A wire with two sharp bends

A hard-walled strip of width 1 has mitred corners. Its centre line comes from infinity, turns 90° left at A, runs 2, turns 90° left at B, and goes on for ever. Bound the eigenvalues λₙ of −∇² below the continuum's edge π².

Bounds are rounded outwards (lower ones down, upper ones up). Gaps and binding energies come from the printed numbers.

Let the two leads start 1/4 beyond the first and last inner corners. Cut each lead off. A hard wall at the cut raises the levels. A Robin wall with the coefficient κ = √(t − ε), where t is that lead's threshold, can only lower any level that lies below the energy ε. With ε at the edge, finite elements (Lehmann–Goerisch from below, Ritz from above) bracket the count:

lead kept, in widths | Robin levels ≥ | hard levels ≤ | count | time
0 | 8.423, 9.271, 14.27 | 9.862, 11.90 | 1 to 2 | 0.3 s
1/2 | 8.713, 9.460, 12.37 | 9.162, 10.44 | 1 to 2 | 0.3 s
3/2 | 8.862, 9.588, 10.69 | 8.922, 9.836, 12.37 | 2 | 0.4 s

Putting ε at each level gives the lower bounds below, and trial tails that decay at the rate κ give the upper ones. Binding is the edge minus the upper bound.

n | κ | lower | upper | binding/edge | gap/binding
1 | 0.989 | 8.8891 | 8.8908 | 9.92% | 0.17%
2 | 0.4484 | 9.66731 | 9.66816 | 2.04% | 0.42%

So exactly two levels lie below the edge. By the same method, a lone bend has its lowest level in [9.1690, 9.1702] at 90°. So by the upper bounds λ₁ binds 1.40 times as strongly as the sharpest bend alone. The table gives the trial probabilities (uncertified).

n | AB | both ends
1 | 53.1% | 46.9%
2 | 20.3% | 79.7%